Densest packings on the lattice of corner-sharing octahedra that avoid given separations

The infinite lattice of corner-sharing octahedra consists of the integer points (x, y, z) with exactly one odd coordinate, with metric R² = x² + y² + z². Each site has an occupation n = 0 or 1. Pairs fall into symmetry classes, and no two particles may form a pair of an excluded class.

class | R² | example | pairs per site
1 | 2 | (1,0,0) to (0,1,0) | 4
2 | 4 | (0,1,0) to (2,1,0), ends share 2 class-1 neighbours | 2
2′ | 4 | (−1,0,0) to (1,0,0), ends share 4 class-1 neighbours | 1
3 | 6 | (2,1,0) to (0,0,1) | 8
4 | 8 | (−1,0,0) to (1,2,0), a site at its midpoint | 4
4′ | 8 | (0,0,1) to (2,2,1), no site at its midpoint | 2
5 | 10 | (3,0,0) to (0,1,0) | 8
6 | 12 | (−1,0,0) to (1,2,2) | 4

Bound the greatest density θ of this hard-core gas, over all configurations, when the excluded classes are {1, 2, 2′, 3, 4}, {1, 2, 2′, 3, 4, 4′}, {1, 2, 2′, 3, 4, 4′, 5} or {1, 2, 2′, 3, 4, 4′, 5, 6}.

An inequality that holds in every state of a small cluster can be averaged over all the cluster's symmetry images. That makes it a linear constraint on θ = ⟨n⟩ in any configuration, periodic or not. Below, a, b, c, … are the values on a cluster's sites, in order, and brackets give the classes of their pairs.

Excluding {1, 2, 2′, 3, 4}.
On the pair a (1,0,0), b (0,1,0) [excluded], ⟨(1−a)(1−b)⟩ = 1 − 2θ ≥ 0. Hence θ ≤ 1/2.
On the equilateral triangle a (1,0,0), b (0,1,0), c (0,0,1) [all pairs excluded], only one particle fits, so 1 − 3θ ≥ 0. Hence θ ≤ 1/3.
On a (0,0,−1), b (2,0,−1), c (0,2,−1), d (2,2,−1), e (0,−1,0), f (2,−1,0), g (−1,0,0), k (1,0,0), l (3,0,0), m (0,1,0), o (2,1,0), p (1,2,0), r (0,0,1), s (2,0,1), t (0,2,1), u (2,2,1), v (0,−1,2), w (2,−1,2), β (1,0,2), γ (0,1,2), ζ (2,1,2), η (1,2,2), add these lines, whose means follow the arrows:
  5η − (a + b + e + f + k + m + o + p + r + s + t + u + β + γ + ζ) → −10θ
  mζ + oγ + pβ + ru + st − 5kη → 0, in a further class 4′, with R² = 8
  aβ + aγ + bβ + bζ + ep + et + fp + fu − 2(cη + dη + vη + wη) → 0, in a further class 5, with R² = 10
  au + bt + eζ + fγ − 2(gη + lη) → 0, in a further class 6, with R² = 12
  aζ + bγ + eu + ft − (aη + bη + eη + fη) → 0, in a further class 7, with R² = 14
Over 185 allowed states the least sum is −1, so 1 − 10θ ≥ 0. Hence θ ≤ 1/10.
With particles only at (0,3,−2), (2,3,0), (0,0,1), (0,3,2), (1,0,4), with periods (4,0,0), (2,6,0), (2,0,6) (54-site cell, space group P-1), θ = 5/54, which is 1/135 short.

Excluding {1, 2, 2′, 3, 4, 4′}.
On a (1,0,0), b (0,1,0), c (2,1,0), d (1,2,0), e (0,0,1), f (2,0,1), g (0,2,1), k (2,2,1), l (1,0,2), m (0,1,2), o (2,1,2), p (1,2,2) [all pairs excluded], only one particle fits, so 1 − 12θ ≥ 0. Hence θ ≤ 1/12.
With particles only at (1,0,0), with periods (2,2,2), (2,−2,2), (−2,2,2) (12-site cell, space group I4/mmm), θ = 1/12 is attained.

Excluding {1, 2, 2′, 3, 4, 4′, 5}. The bound θ ≤ 1/12 still holds.
With the same packing, θ = 1/12 is attained.

Excluding {1, 2, 2′, 3, 4, 4′, 5, 6}.
On a (0,0,−1), b (2,0,−1), c (0,2,−1), d (2,2,−1), e (0,−1,0), f (2,−1,0), g (−1,0,0), k (1,0,0), l (3,0,0), m (0,1,0), o (2,1,0), p (−1,2,0), r (1,2,0), s (3,2,0), t (0,0,1), u (2,0,1), v (0,2,1), w (2,2,1), β (1,0,2), γ (0,1,2), ζ (2,1,2), add:
  −(a + b + e + f + g + k + l + m + o + r + t + u + v + w + β) → −15θ
  ew + fv + gw + lv − (cζ + dγ + pζ + sγ) → 0, in class 7
  gl − ps → 0, in a further class 8′, with R² = 16
Over 50 allowed states the least sum is −1, so 1 − 15θ ≥ 0. Hence θ ≤ 1/15.
With particles only where 4x + 5y − 2z ≡ 0 mod 20 (30-site cell, space group P4₂/m), θ = 1/15 is attained.

excluded classes | sites in the largest cluster that the bound uses | upper bound | packing's density | gap relative to that density
{1, 2, 2′, 3, 4} | 22 | 1/10 | 5/54 | 8.0%
{1, 2, 2′, 3, 4, 4′} | 12 | 1/12 | 1/12 | 0
{1, 2, 2′, 3, 4, 4′, 5} | 12 | 1/12 | 1/12 | 0
{1, 2, 2′, 3, 4, 4′, 5, 6} | 21 | 1/15 | 1/15 | 0